A waveguide of width 4 with three bulges

x | 0 | 1 | 2 | 5 | 11 | 12 | 14 | 20 | 23 | 25 | 31 | 32 | 35
ceiling | 4 | 5 | 4 | 6 | 7 | 5 | 6 | 8 | 5 | 8 | 7 | 5 | 1
floor | 0 | 1 | 1 | 0 | −1 | 0 | 0 | 1 | −1 | 0 | 0 | −2 | −3

Two hard walls run straight between these heights, and level beyond them. Bound the eigenvalues λₙ of −∇² below the continuum.

Bounds are rounded outwards (lower ones down, upper ones up), and all levels with the potential V are rounded down. Gaps and percentages come from the printed numbers, and those over 300% keep two significant digits.

The continuum's edge is π²/16 = 0.6168503. A cross-section of width w costs at least V = π²/w², so the lowest level of −f″ + Vf is a lower bound. Trial states f(x) times the local transverse ground state instead see W = V + (π²(a² + ab + b²)/3 + (a − b)²/4)/w², where a and b are the floor's and ceiling's slopes. So every level of −f″ + Wf is an upper bound (Born–Huang).

x | w | a, b | Ww²
0 to 1 | 4 | 1, 1 | 2π² = 19.74
1 to 2 | 4 to 3 | 0, −1 | 4π²/3 + 1/4 = 13.41
2 to 5 | 3 to 6 | −1/3, 2/3 | 10π²/9 + 1/4 = 11.22
5 to 11 | 6 to 8 | −1/6, 1/6 | 109π²/108 + 1/36 = 9.989
11 to 12 | 8 to 5 | 1, −2 | 2π² + 9/4 = 21.99
12 to 14 | 5 to 6 | 0, 1/2 | 13π²/12 + 1/16 = 10.75
14 to 20 | 6 to 7 | 1/6, 1/3 | 115π²/108 + 1/144 = 10.52
20 to 23 | 7 to 6 | −2/3, −1 | 46π²/27 + 1/36 = 16.84
23 to 25 | 6 to 8 | 1/2, 3/2 | 25π²/12 + 1/4 = 20.81
25 to 31 | 8 to 7 | 0, −1/6 | 109π²/108 + 1/144 = 9.968
31 to 32 | 7 | −2, −2 | 5π² = 49.35
32 to 35 | 7 to 4 | −1/3, −4/3 | 16π²/9 + 1/4 = 17.80

At the energy edge − κ², the solution that decays on the left starts with f′/f = κ. By Sturm, a level lies lower exactly if f has a node or ends with f′/f < −κ. In unit steps, integrate with each step's least V at κ = 0.65, and with its largest W at κ = 0.56. The integration carries unrounded values.

to x | w there | least V | f′/f | largest W | f′/f
1 | 4 | 0.617 | 0.650 | 1.234 | 0.893
2 | 3 | 0.617 | 0.650 | 1.490 | 1.065
3 | 4 | 0.617 | 0.650 | 1.246 | 0.984
4 | 5 | 0.395 | 0.521 | 0.701 | 0.714
5 | 6 | 0.274 | 0.397 | 0.449 | 0.507
6 | 19/3 | 0.246 | 0.322 | 0.277 | 0.318
7 | 20/3 | 0.222 | 0.265 | 0.249 | 0.199
8 | 7 | 0.201 | 0.215 | 0.225 | 0.098
9 | 22/3 | 0.184 | 0.168 | 0.204 | −0.004
10 | 23/3 | 0.168 | 0.121 | 0.186 | −0.127
11 | 8 | 0.154 | 0.071 | 0.170 | −0.308
12 | 5 | 0.154 | 0.029 | 0.880 | 0.241
13 | 11/2 | 0.326 | 0.151 | 0.430 | 0.295
14 | 6 | 0.274 | 0.199 | 0.356 | 0.268
15 | 37/6 | 0.260 | 0.220 | 0.292 | 0.203
16 | 19/3 | 0.246 | 0.223 | 0.277 | 0.146
17 | 13/2 | 0.234 | 0.214 | 0.262 | 0.091
18 | 20/3 | 0.222 | 0.199 | 0.249 | 0.032
19 | 41/6 | 0.211 | 0.181 | 0.237 | −0.035
20 | 7 | 0.201 | 0.159 | 0.225 | −0.119
21 | 20/3 | 0.201 | 0.143 | 0.379 | −0.051
22 | 19/3 | 0.222 | 0.150 | 0.420 | 0.064
23 | 6 | 0.246 | 0.175 | 0.468 | 0.208
24 | 7 | 0.201 | 0.155 | 0.578 | 0.386
25 | 8 | 0.154 | 0.099 | 0.425 | 0.367
26 | 47/6 | 0.154 | 0.053 | 0.162 | 0.158
27 | 23/3 | 0.161 | 0.018 | 0.170 | 0.016
28 | 15/2 | 0.168 | −0.009 | 0.177 | −0.114
29 | 22/3 | 0.175 | −0.028 | 0.185 | −0.269
30 | 43/6 | 0.184 | −0.040 | 0.194 | −0.530
31 | 7 | 0.192 | −0.044 | 0.203 | −1.403
32 | 7 | 0.201 | −0.038 | 1.007 | node
33 | 6 | 0.201 | −0.033 | 0.494 | –
34 | 5 | 0.274 | 0.047 | 0.712 | –
35 | 4 | 0.395 | 0.225 | 1.112 | –

The first ends above −0.65 with no node, so no level is below 0.1943. The second has a node, so λ₁ ≤ 0.3033. These and finer steps give these levels, where with V only the first is a bound:

step | levels with V | with W
1 | 0.2055, 0.2382, 0.2821, 0.3539, 0.4248, 0.5079, 0.5984 | 0.2931, 0.3204, 0.3486, 0.5183, 0.6042
1/4 | 0.2129, 0.2520, 0.2903, 0.3666, 0.4447, 0.5290, 0.61582 | 0.2838, 0.2982, 0.3382, 0.4943, 0.5715
1/32 | 0.2152, 0.2564, 0.2929, 0.3705, 0.4508, 0.5358 | 0.2810, 0.2923, 0.3358, 0.4868, 0.5626

Cutting off a lead 1.5 widths down with a Robin wall of coefficient κ leaves a tail that costs at least its threshold minus κ². So λₙ is at least the smaller of that and the cut region's n-th level, which finite elements bound by Lehmann–Goerisch. The same functions, with tails that decay at the rate κ, give upper bounds. Binding is the edge minus the upper bound.

n | κ | lower | upper | binding/edge | gap/binding
1 | 0.6008 | 0.255802 | 0.255813 | 58.5% | 0.0030%
2 | 0.5829 | 0.276990 | 0.276994 | 55.1% | 0.0012%
3 | 0.5432 | 0.321623 | 0.321625 | 47.9% | 0.00068%
4 | 0.4246 | 0.436446 | 0.436457 | 29.2% | 0.0061%
5 | 0.3297 | 0.508091 | 0.508102 | 17.6% | 0.010%
6 | 0.1338 | 0.598901 | 0.598932 | 2.90% | 0.17%

Neumann cuts at x = 0 and 35 leave level 7 at or above 0.6555, so exactly six levels lie below the edge. Of the binding energies of the first six, in steps of 1/32, V gives 111%, 106%, 110%, 137%, 153% and 450%, and W gives 93%, 95%, 95%, 72%, 50% and nothing.